Band bottom of a hexagonal array of quantum dots with space group P3̄m1

A particle in the infinite continuum has H = −∇²/(4π²) + V. The cell is spanned by two unit vectors 120° apart and a perpendicular one of length 0.8. With centres in fractional coordinates, V = −0.4 in balls of radius 0.22 centred at (1/3, 2/3, 0.4) and (2/3, 1/3, 0.6); and V = 0 elsewhere. Bound its least energy E₀.

Bounds are rounded outwards (lower ones down, upper ones up), and each term in a sum's upper bound is rounded up. Percentage widths come from the printed numbers.

The balls fill f = 2×(4π/3)×0.22³/(0.8×√3/2) ≈ 0.1287556 of the cell. So ⟨V⟩ ≈ −0.0515022, its variance is σ² ≈ 0.01795, and −0.4 ≤ E₀ ≤ −0.05150. Wave vectors are listed in the reciprocal basis, so exp(2πi G·r) is periodic for integers G = (h, j, l), and |G|² = (4/3)[h² + hj + j² + 1.171875l²]. The ground state is periodic, and every wave but the constant has kinetic energy t = |G|² ≥ 4/3. Temple's bound is ⟨V⟩ − σ²/(4/3 − 0.4 − ⟨V⟩) ≥ −0.0698. Capping all those t at 4/3 lowers H to 4/3 + V minus 4/3 times the projector on the constant. So E is a lower bound if 4/3 + V − E is positive, with harmonic mean at least 4/3. At E = −0.06855 that mean is 1/(0.1287556/(4/3 − 0.33145) + 0.8712444/(4/3 + 0.06855)) ≈ 1.333342.

The Fourier coefficients are V(G) = V f F S, where F = 3(sin x − x cos x)/x³ at x = 2π|G| × radius, and S is the mean of exp(−2πi G·r) over the centres. Let w sum |V(G)|² over a set of equivalent G, so that by Parseval the w total σ². Off the constant, H ≥ t − 0.4, so by the Schur complement any E below 14/15 with Σ w/(t − 0.4 − E) ≤ ⟨V⟩ − E is a lower bound. Try E = −0.05886, with F and w calculated from unrounded values:

G | count | t | x | F | S | w | w/(t − 0.34114) ≤
(1, 0, 0) | 6 | 4/3 | 1.60 | 0.767 | −0.5 | 0.002343 | 0.002362
(0, 0, 1) | 2 | 1.5625 | 1.73 | 0.732 | −0.809 | 0.001858 | 0.001522
(1, 0, 1) | 6 | 139/48 | 2.35 | 0.545 | −0.105 | 5.17×10⁻⁵ | 0.000021
(0, 1, 1) | 6 | 139/48 | 2.35 | 0.545 | 0.914 | 0.0039522 | 0.001548
(1, 1, 0) | 6 | 4 | 2.76 | 0.417 | 1 | 0.002770 | 0.000758
(2, 0, 0) | 6 | 16/3 | 3.19 | 0.289 | −0.5 | 0.000333 | 0.000067
(1, 1, 1) | 12 | 5.5625 | 3.26 | 0.270 | −0.809 | 0.001519 | 0.000291
(0, 0, 2) | 2 | 6.25 | 3.46 | 0.216 | 0.309 | 2.37×10⁻⁵ | 0.000005

The remaining 0.005099, or 28% of σ², has t ≥ 331/48 and adds at most 0.000778. The total, 0.007352, is under ⟨V⟩ − E ≥ 0.007357, so E₀ ≥ −0.05886, which beats −0.06855.

In real space, cut out a ball of radius 0.299 around each dot, with a free (Neumann) wall, which can only lower the energy. These don't overlap, and H ≥ 0 between them. At E = −0.1641 the radial solution sin(qr)/r has q ≈ 3.0517, no node, and u′/u ≈ −0.704 at r = 0.22. The outer solution, with decay rate 2.5453 and no slope at the wall, has the lower value −0.705 there. Joined, they make a positive u with Hu ≥ Eu, so E₀ ≥ −0.1641, which is no better than −0.05886.

Now keep all waves below t = Λ, and write [g] for a function's matrix in them. Schur's bound subtracts ([V²] − [V]²)/(Λ − 0.4 − E) from [V]. Capping the kinetic energy at Λ replaces [V] by [1/(Λ + V − E)]⁻¹ − Λ + E, since a positive g is at least [1/g]⁻¹. Either way, E is a lower bound if t plus that matrix has no eigenvalue below E.

waves | Λ | Ritz (upper) | Schur | capped | width/(⟨V⟩ − E₀) | time
1 | 4/3 | −0.051 | −0.070 | −0.069 | 294% | 4 ms
21 | 4 | −0.0560 | −0.0593 | −0.0591 | 51% | 5 ms
47 | 6.90 | −0.05734 | −0.05826 | −0.05823 | 15% | 8 ms
149 | 14.1 | −0.05750 | −0.05786 | −0.05785 | 5.7% | 33 ms
393 | 26.9 | −0.05760 | −0.05772 | −0.05772 | 2.0% | 0.3 s
977 | 148/3 | −0.057620 | −0.057668 | −0.057668 | 0.78% | 3.2 s

So −0.057668 ≤ E₀ ≤ −0.057620. The table's percentages take ⟨V⟩ − E₀ as 0.0061178. From 149 waves on, the width falls about as Λ^−1.6. The Ritz state has kinetic energy 0.0067, and 16% of its weight in the balls, which fill 13%.

Second-order perturbation theory has Σw/t ≈ 0.001757 + 0.001189 + 0.000018 + 0.001365 + 0.000693 + 0.000062 + 0.000273 + 0.000004, plus at most 0.000740. Its energy, in [−0.05761, −0.05686], is provably too high.

At other strengths:

V scaled by | ⟨V⟩ | capped, one wave | E₀ from 393 waves
−1 | 0.05150 | 0.04056 | [0.046323, 0.046409]
0.25 | −0.01288 | −0.01377 | [−0.013238, −0.013231]
1 | −0.05150 | −0.06855 | [−0.05772, −0.05760]
4 | −0.20601 | −0.67413 | [−0.3373, −0.3345]